N–H stretches of the hydrazinium ion with 2 quanta

In the hydrazinium ion (SMILES N[NH3+]), take 3 N–H bonds that share their N atom, namely those of the NH₃ group, and no other motion. With Δrᵢ a bond's extension and Morse parameters a = (2.13, 2.13, 2.2) Å⁻¹, let xᵢ = aᵢΔrᵢ ∈ ℝ, pᵢ = −i∂/∂xᵢ and yᵢ = 1 − exp(−xᵢ). Masses, angles and B3LYP/def2-SVP force constants, rounded, give in cm⁻¹

H = 81.3(p₁² + p₂²) + 86.8p₃² − 2.93p₁p₂ − 3.43(p₁p₃ + p₂p₃) + 36000(y₁² + y₂²) + 31800y₃² + 470y₁y₂ + 530(y₁y₃ + y₂y₃).

With eigenvalues E₀ ≤ E₁ ≤ … counted by multiplicity, enclose the cluster E₄ to E₉, in which the bonds share 2 quanta. All claims are about this model, not about experiment.

Bounds, including derived ones and the highest Ritz value, are rounded outwards (lower ones down, upper ones up), and the fraction paid for each cross term is rounded up. Percentages come from the printed numbers.

Uncoupled, the Morse levels are 3421.579(v + ½) − 81.3(v + ½)² for bonds 1, 2 and 3322.794(v + ½) − 86.8(v + ½)² for bond 3. In products of those states the cluster's diagonal energies are 11379.3 for |200⟩, |020⟩; 11542.9 for |110⟩; 11433.5 for |101⟩, |011⟩; 11149.0 for |002⟩. Moving one quantum gives elements such as ⟨200|H|110⟩ = −24.8, ⟨200|H|101⟩ = −26.7, ⟨110|H|101⟩ = −19.6, ⟨101|H|011⟩ = −18.3 and ⟨101|H|002⟩ = −26.6; for harmonic bonds 1 and 2 with a single quantum it would be −1.465·21.04 + 235/21.04 = −19.7, where 21.04 is √(36000/81.3). The eigenvalues of this block are the usual local-mode estimate, and are not bounds.

To count levels, pay for each cross term out of its two squares (2|ab| ≤ a² + b²). That leaves (0.96, 0.96, 0.958) of the pᵢ² terms and (0.985, 0.985, 0.984) of the yᵢ² terms, so H is at least a sum of Morse oscillators with levels 3327.210(v + ½) − 78.048(v + ½)² for bonds 1, 2 and 3226.144(v + ½) − 83.1544(v + ½)² for bond 3. It gives E₄ ≥ 10833.8, which is 307 too low. But it has just 10 states with at most 2 quanta, and the lowest of the others, |003⟩, proves E₁₀ ≥ 13561.

That is 2007 above the highest Ritz value in those 10 products, 11553.96, so Temple's inequality, with that Ritz vector's variance, gives E₉ ≥ 11547.98. For the other levels it would divide by spacings inside the cluster. Lehmann's method needs only the outer gap: if (H − λ)(H − 13561) is negative on a j-dimensional space, then E_(10−j) > λ. The table gives the distance between Lehmann's and Ritz's bounds before rounding, for three levels and for the widest in the cluster, which is also given relative to the cluster's spread of 411.

quanta in the basis | functions | E₀ | E₄ | E₉ | widest | widest/spread | time
≤ 2 | 10 | 0.071 | 6.2 | 5.9 | 8.6 | 2.1% | 40 ms
≤ 4 | 35 | 0.00077 | 0.94 | 0.80 | 1.4 | 0.34% | 70 ms
≤ 6 | 84 | 1.8×10⁻⁵ | 0.022 | 0.016 | 0.022 | 0.0054% | 100 ms
≤ 8 | 165 | 1.0×10⁻⁶ | 0.0010 | 0.00051 | 0.0010 | 0.00024% | 500 ms

The best enclosures are 5020.62969 ≤ E₀ ≤ 5020.62970 and the following. The last column is the Ritz state's weight on products with all quanta in one bond, uncertified.

level | enclosure | block's eigenvalue | which is | weight
E₄ | [11141.2513, 11141.2524] | 11143.60 | too high | 0.98
E₅ | [11352.9717, 11352.9725] | 11355.74 | too high | 0.75
E₆ | [11369.0155, 11369.0163] | 11371.29 | too high | 0.90
E₇ | [11430.5142, 11430.5150] | 11432.45 | too high | 0.24
E₈ | [11459.0761, 11459.0767] | 11460.65 | too high | 0.10
E₉ | [11552.0600, 11552.0606] | 11553.82 | too high | 0.03

The same calculation encloses the lower clusters. The lowest 3 levels of a cluster span [136.33, 136.34] with 1 quantum and [227.76, 227.77] with 2. So for these N–H bonds the span provably grows from 1 to 2 quanta.

Gaps and ratios use the printed bounds unless stated. Intermediate decimals and uncertified values are each rounded from full precision.